Three Coulomb attractions of strengths 1, 6 and 6 between masses 2, 3 and ∞

In the 3D continuum (ħ = 1), three particles with masses 2, 3 and ∞ have
H = p₁²/4 + p₂²/6 − 1/r₁₂ − 6/r₁₃ − 6/r₂₃.
E is the bottom of the spectrum, with particle 3 fixed.

Final and intermediate bounds are rounded outwards (lower ones down, upper ones up), with their coefficients rounded in the safe direction. Gaps come from the printed bounds.

1. Pairs. If the momentum k is conjugate to a separation r, then ak² − g/r is a hydrogen atom, so at least −g²/(4a). A sum of such terms is at least the sum of their minima. If each particle splits its kinetic energy equally among its pairs, they get a = 5/24, 1/8, 1/12, and E ≥ −(1/(5/24) + 36/(1/8) + 36/(1/12))/4 = −181.2.

2. Better shares. Each of these momenta is conjugate to its pair's separation, and is squared using p₃ as a name for −p₁ − p₂:
k₁₂ = 2p₁/3 − p₂/3, k₁₂² = 2p₁²/3 + p₂²/3 − 2p₃²/9
k₁₃ = p₁, k₁₃² = p₁²
k₂₃ = 0.94p₂ − 0.06p₃, k₂₃² = −0.0564p₁² + 0.94p₂² + 0.06p₃²
The kinetic energy is at least 9k₁₂²/206 + 0.23k₁₃² + 50k₂₃²/309, term by term:
p₁²: (2/3)(9/206) + 0.23 − 0.0564·(50/309) = 1/4
p₂²: (1/3)(9/206) + 0.94·(50/309) = 1/6
p₃²: −(2/9)(9/206) + 0.06·(50/309) = 0
So E ≥ −(1/(9/206) + 36/0.23 + 36/(50/309))/4 ≥ −100.48.

3. Local energy. The positive ψ = exp(−1.2r₁₂ − 12r₁₃ − 18r₂₃) cancels every 1/r, and by Barta's inequality E is at least the least value of
Hψ/ψ = −0.6 − 36 − 54 − 7.2·cos θ₁ − 7.2·cos θ₂,
where θᵢ is the triangle's angle at i. The cosine terms are largest on a line with particle 3 in the middle, where they give 7.2 + 7.2 = 14.4. So E ≥ −105.

4. A trial state. Any state's mean energy bounds E from above. Put r₁₂ = x + y, r₁₃ = x + z, r₂₃ = y + z, with volume r₁₂r₁₃r₂₃ dx dy dz. For the weight exp(−αx − βy − γz), let Π = αβγ. In units of 1/Π³, the overlap (the integral of 1) is 2(α + β + γ)(αβ + αγ + βγ) − 4Π, and the integral of 1/r₁₂ is 2α²β² + (α + β + γ)Π. By parts, ψ = e^(−F) has ⟨p²⟩ = ⟨∇²F⟩/2. Take ψ = exp(−r₁₂/2 − 5r₁₃ − 15r₂₃/2).
ψ² has (α, β, γ) = (11, 16, 25), Π = 4400 and overlap 2·52·851 − 4·4400 = 70904. 1/r₁₂ gives 2·176² + 228800 = 290752, 1/r₁₃ gives 2·275² + 228800 = 380050 and 1/r₂₃ gives 2·400² + 228800 = 548800.
Then p₁² gives (1/2)·290752 + 5·380050 = 2045626 and p₂² gives (1/2)·290752 + (15/2)·548800 = 4261376. The kinetic energy is (1/4)·2045626 + (1/6)·4261376 = 7329815/6 and the net attraction is 290752 + 6·380050 + 6·548800 = 5863852.
Multiplying the exponents by λ gives ⟨H⟩ ≤ 17.230λ² − 82.701λ. At λ ≈ 2.400, E ≤ −82.701²/(4·17.230) ≤ −99.23.

Result: −100.48 ≤ E ≤ −99.23. Relative to the trial state's total binding, 99.23, the gaps are 82.6% (equal shares), 1.3% (tuned shares) and 5.8% (local energy). A large basis gives −99.33 (uncertified), 1.15 above the lower bound and 0.1 below the upper.

Since ⟨k²⟩ ≥ ⟨1/r⟩², step 2 also shows that the true ground state has Σ a(⟨1/r⟩ − g/(2a))² ≤ 100.48 − 99.23 = 1.25. Hence
⟨1/r₁₂⟩ lies within √(1.25/(9/206)) of 1/(2·(9/206)), so between 6.0 and 16.8; the trial state has 9.84.
⟨1/r₁₃⟩ lies within √(1.25/0.23) of 6/(2·0.23), so between 10.7 and 15.4; the trial state has 12.9.
⟨1/r₂₃⟩ lies within √(1.25/(50/309)) of 6/(2·(50/309)), so between 15.7 and 21.4; the trial state has 18.6.

Second case. Three particles with masses 2, 3 and ∞ have
H = p₁²/4 + p₂²/6 − 2/r₁₂ − 3/r₁₃ − 4/r₂₃.

1. Pairs. If each particle splits its kinetic energy equally among its pairs, they get a = 5/24, 1/8, 1/12, and E ≥ −(4/(5/24) + 9/(1/8) + 16/(1/12))/4 = −70.8.

2. Better shares. Each of these momenta is conjugate to its pair's separation, and is squared using p₃ as a name for −p₁ − p₂:
k₁₂ = 0.7p₁ − 0.3p₂, k₁₂² = 0.7p₁² + 0.3p₂² − 0.21p₃²
k₁₃ = 0.95p₁ − p₃/20, k₁₃² = 0.95p₁² − 0.0475p₂² + p₃²/20
k₂₃ = 7p₂/8 − p₃/8, k₂₃² = −7p₁²/64 + 7p₂²/8 + p₃²/8
The kinetic energy is at least 0.135k₁₂² + 0.181k₁₃² + 0.154k₂₃², term by term:
p₁²: 0.7·0.135 + 0.95·0.181 − (7/64)·0.154 ≤ 1/4
p₂²: 0.3·0.135 − 0.0475·0.181 + (7/8)·0.154 ≤ 1/6
p₃²: −0.21·0.135 + 0.05·0.181 + (1/8)·0.154 ≤ 0
So E ≥ −(4/0.135 + 9/0.181 + 16/0.154)/4 ≥ −45.82.

3. Local energy. The positive ψ = exp(−2.4r₁₂ − 6r₁₃ − 12r₂₃) cancels every 1/r, and by Barta's inequality E is at least the least value of
Hψ/ψ = −2.4 − 9 − 24 − 7.2·cos θ₁ − 9.6·cos θ₂,
where θᵢ is the triangle's angle at i. The cosine terms are largest on a line with particle 3 in the middle, where they give 9.6 + 7.2 = 16.8. So E ≥ −52.2.

4. A trial state. Take ψ = exp(−r₁₂/2 − 2r₁₃ − 7r₂₃/2).
ψ² has (α, β, γ) = (5, 8, 11), Π = 440 and overlap 2·24·183 − 4·440 = 7024. 1/r₁₂ gives 2·40² + 10560 = 13760, 1/r₁₃ gives 2·55² + 10560 = 16610 and 1/r₂₃ gives 2·88² + 10560 = 26048.
Then p₁² gives (1/2)·13760 + 2·16610 = 40100 and p₂² gives (1/2)·13760 + (7/2)·26048 = 98048. The kinetic energy is (1/4)·40100 + (1/6)·98048 = 79099/3 and the net attraction is 2·13760 + 3·16610 + 4·26048 = 181542.
Multiplying the exponents by λ gives ⟨H⟩ ≤ 3.7538λ² − 25.845λ. At λ ≈ 3.443, E ≤ −25.845²/(4·3.7538) ≤ −44.48.

Result: −45.82 ≤ E ≤ −44.48. Relative to the trial state's total binding, 44.48, the gaps are 59.2% (equal shares), 3.0% (tuned shares) and 17.4% (local energy). A large basis gives −44.61 (uncertified).

Since ⟨k²⟩ ≥ ⟨1/r⟩², step 2 also shows that the true ground state has Σ a(⟨1/r⟩ − g/(2a))² ≤ 45.82 − 44.48 = 1.34. Hence
⟨1/r₁₂⟩ lies within √(1.34/0.135) of 2/(2·0.135), so between 4.25 and 10.56; the trial state has 6.74.
⟨1/r₁₃⟩ lies within √(1.34/0.181) of 3/(2·0.181), so between 5.56 and 11.01; the trial state has 8.14.
⟨1/r₂₃⟩ lies within √(1.34/0.154) of 4/(2·0.154), so between 10.0 and 16.0; the trial state has 12.8.

Third case. Three particles with masses 2, 3 and ∞ have
H = p₁²/4 + p₂²/6 − 2/r₁₂ − 4/r₁₃ − 1/r₂₃.

1. Pairs. If each particle splits its kinetic energy equally among its pairs, they get a = 5/24, 1/8, 1/12, and E ≥ −(4/(5/24) + 16/(1/8) + 1/(1/12))/4 = −39.8.

2. Better shares. Each of these momenta is conjugate to its pair's separation, and is squared using p₃ as a name for −p₁ − p₂:
k₁₂ = p₁/3 − 2p₂/3, k₁₂² = p₁²/3 + 2p₂²/3 − 2p₃²/9
k₁₃ = 5p₁/6 − p₃/6, k₁₃² = 5p₁²/6 − 5p₂²/36 + p₃²/6
k₂₃ = 0.96p₂ − p₃/25, k₂₃² = −0.0384p₁² + 0.96p₂² + p₃²/25
The kinetic energy is at least 0.186k₁₂² + 0.229k₁₃² + 0.0775k₂₃², term by term:
p₁²: (1/3)·0.186 + (5/6)·0.229 − 0.0384·0.0775 ≤ 1/4
p₂²: (2/3)·0.186 − (5/36)·0.229 + 0.96·0.0775 ≤ 1/6
p₃²: −(2/9)·0.186 + (1/6)·0.229 + 0.04·0.0775 ≤ 0
So E ≥ −(4/0.186 + 16/0.229 + 1/0.0775)/4 ≥ −26.07.

3. Local energy. The positive ψ = exp(−2.4r₁₂ − 8r₁₃ − 3r₂₃) cancels every 1/r, and by Barta's inequality E is at least the least value of
Hψ/ψ = −2.4 − 16 − 3/2 − 9.6·cos θ₁ − 2.4·cos θ₂,
where θᵢ is the triangle's angle at i. The cosine terms are largest on a line with particle 3 in the middle, where they give 9.6 + 2.4 = 12. So E ≥ −31.9.

4. A trial state. Take ψ = exp(−r₁₂/2 − 5r₁₃/2 − 3r₂₃/2).
ψ² has (α, β, γ) = (6, 4, 8), Π = 192 and overlap 2·18·104 − 4·192 = 2976. 1/r₁₂ gives 2·24² + 3456 = 4608, 1/r₁₃ gives 2·48² + 3456 = 8064 and 1/r₂₃ gives 2·32² + 3456 = 5504.
Then p₁² gives (1/2)·4608 + (5/2)·8064 = 22464 and p₂² gives (1/2)·4608 + (3/2)·5504 = 10560. The kinetic energy is (1/4)·22464 + (1/6)·10560 = 7376 and the net attraction is 2·4608 + 4·8064 + 5504 = 46976.
Multiplying the exponents by λ gives ⟨H⟩ ≤ 2.4785λ² − 15.784λ. At λ ≈ 3.184, E ≤ −15.784²/(4·2.4785) ≤ −25.12.

Result: −26.07 ≤ E ≤ −25.12. Relative to the trial state's total binding, 25.12, the gaps are 58.4% (equal shares), 3.8% (tuned shares) and 27.0% (local energy). A large basis gives −25.28 (uncertified).

In the trial state at λ = 3.184, ⟨p₁²⟩ ≈ 76.524, ⟨p₂²⟩ ≈ 35.973 and ⟨p₃²⟩ ≈ 96.800. The pair terms of step 2 then average:
12: 0.186·27.979 − 2·4.9301 ≈ −4.66, against the minimum −5.38
13: 0.229·74.907 − 4·8.6276 ≈ −17.36, against the minimum −17.47
23: 0.0775·35.468 − 5.8887 ≈ −3.14, against the minimum −3.23